Critical couplings of the well 1/(1 + r²)^(3/2) in two dimensions, from Birman–Schwinger traces

In the continuum in two dimensions, H = −∇² − g v(r) (ħ = 1, mass ½), with v(r) = 1/(1 + r²)^(3/2). Bound states with |m| = 1 appear at couplings g₁ < g₂ < …. Bound the first two from the sums Tₙ = Σⱼ gⱼ⁻ⁿ, then repeat for |m| = 2 and for |m| = 3.

Bounds are rounded outwards (lower ones down, upper ones up). Percentages come from the printed numbers.

At zero energy the radial function is r f, with f″ + 3f′/r = −g v f and f(0) = 1. It decays when the Jost function D(g) = f(∞) vanishes. Expanding f = Σ(−g)ⁿfₙ gives f₀ = 1 and fₙ₊₁(r) = ∫₀^r s v(s) [1 − (s/r)²] fₙ(s) ds/2, and these nested integrals were enclosed with piecewise Taylor polynomials in 2.3 s. With D = Σ(−g)ⁿdₙ:

d₁ = ∫ r v dr/2 = 1/2 = 0.5
d₂ ≈ 0.09657359, d₃ ≈ 0.01013834, d₄ ≈ 0.0006740212, d₅ ≈ 0.00003102676, d₆ ≈ 1.049209×10⁻⁶

Decimals are shown rounded, and later steps use unrounded values. D is the determinant Π(1 − g/gⱼ) of a positive kernel, so T₁ = d₁, T₂ = d₁T₁ − 2d₂, and so on by Newton's identities:

T₂ ≈ 0.25000000 − 0.19314718 ≈ 0.05685282
T₃ ≈ 0.02842641 − 0.04828680 + 0.03041503 ≈ 0.01055464
T₄ ≈ 0.005277321 − 0.005490481 + 0.005069171 − 0.002696085 ≈ 0.002159926
T₅ ≈ 0.0004551801, T₆ ≈ 0.00009690291

Positivity means Tₙ^(−1/n) < g₁ < Tₙ₋₁/Tₙ. By Bonferroni's inequalities, the first zero of D cut off at order n is a lower bound for odd n and an upper one for even n. A validated node count gives 4.66893 < g₁ < 4.66894, and brackets give each printed bound's relative error, from the middle of that interval.

n | Tₙ^(−1/n) | Tₙ₋₁/Tₙ | zero at order n
1 | 2.00 (57%) | none | 2.00 (57%)
2 | 4.19 (10%) | 8.80 (88%) | none
3 | 4.55 (2.5%) | 5.39 (15%) | 3.49 (25%)
4 | 4.638 (0.66%) | 4.89 (4.7%) | none
5 | 4.6597 (0.20%) | 4.746 (1.7%) | 4.51 (3.4%)
6 | 4.6659 (0.065%) | 4.698 (0.62%) | 4.695 (0.56%)

Four traces also define a 2×2 Ritz problem, (T₁ − gT₂)(T₃ − gT₄) = (T₂ − gT₃)², or g² − 42.10611g + 179.4330 = 0. Its roots G₁ ≈ 4.81119 and G₂ ≈ 37.295 give g₁ ≤ 4.82, 1.5 times closer than T₃/T₄, and g₂ ≤ 37.3. Taking G₂⁻⁴ ≈ 5.17×10⁻⁷ out of T₄ raises that trace's bound from 4.63863 to g₁ ≥ 4.63891, which removes 0.92% of its error. Taking G₁⁻³ ≈ 0.0089793 out of T₃ gives g₂ ≥ 8.5, which is 28% below the node count's g₂ ≈ 11.874.

For |m| = 2, the kernel is [1 − (s/r)⁴]/4:
d₁ = ∫ r v dr/4 = 1/4 = 0.25
d₂ ≈ 0.02745346, d₃ ≈ 0.001789929, d₄ ≈ 0.00007883086
T₂ ≈ 0.062500000 − 0.054906924 ≈ 0.007593076
T₃ ≈ 0.0018982691 − 0.0068633655 + 0.0053697858 ≈ 0.0004046894
T₄ ≈ 0.00010117236 − 0.00020845623 + 0.00044748215 − 0.00031532344 ≈ 0.00002487484
Then g² − 125.3186g + 1733.560 = 0, so 14.16 ≤ g₁ ≤ 15.9 and, from T₃, 18.7 ≤ g₂ ≤ 109.5.

For |m| = 3, the kernel is [1 − (s/r)⁶]/6:
d₁ = ∫ r v dr/6 = 1/6 ≈ 0.1666667
d₂ ≈ 0.01274675, d₃ ≈ 0.0005999463, d₄ ≈ 0.00001965173
T₂ ≈ 0.027777778 − 0.025493505 ≈ 0.002284273
T₃ ≈ 0.00038071219 − 0.00212445872 + 0.00179983897 ≈ 0.00005609244
T₄ ≈ 9.3487398×10⁻⁶ − 0.0000291170640 + 0.0000999910537 − 0.0000786069324 ≈ 1.615797×10⁻⁶
Then g² − 259.2350g + 7585.636 = 0, so 28.0 ≤ g₁ ≤ 33.7 and, from T₄, 33.0 ≤ g₂ ≤ 226.

In these two cases node counts give g₁ ≈ 14.571 and 29.676, and g₂ ≈ 26.030 and 45.382, so g₂/g₁ goes from 2.54 to 1.79 and 1.53. Bargmann's 1/T₁ now falls short of g₁ by 73% and 80%, and T₂^(−1/2) by 21% and 29%. These intervals don't order the second |m| = 1 level and the first |m| = 3 level, which the node count puts at g ≈ 11.874 and 29.676.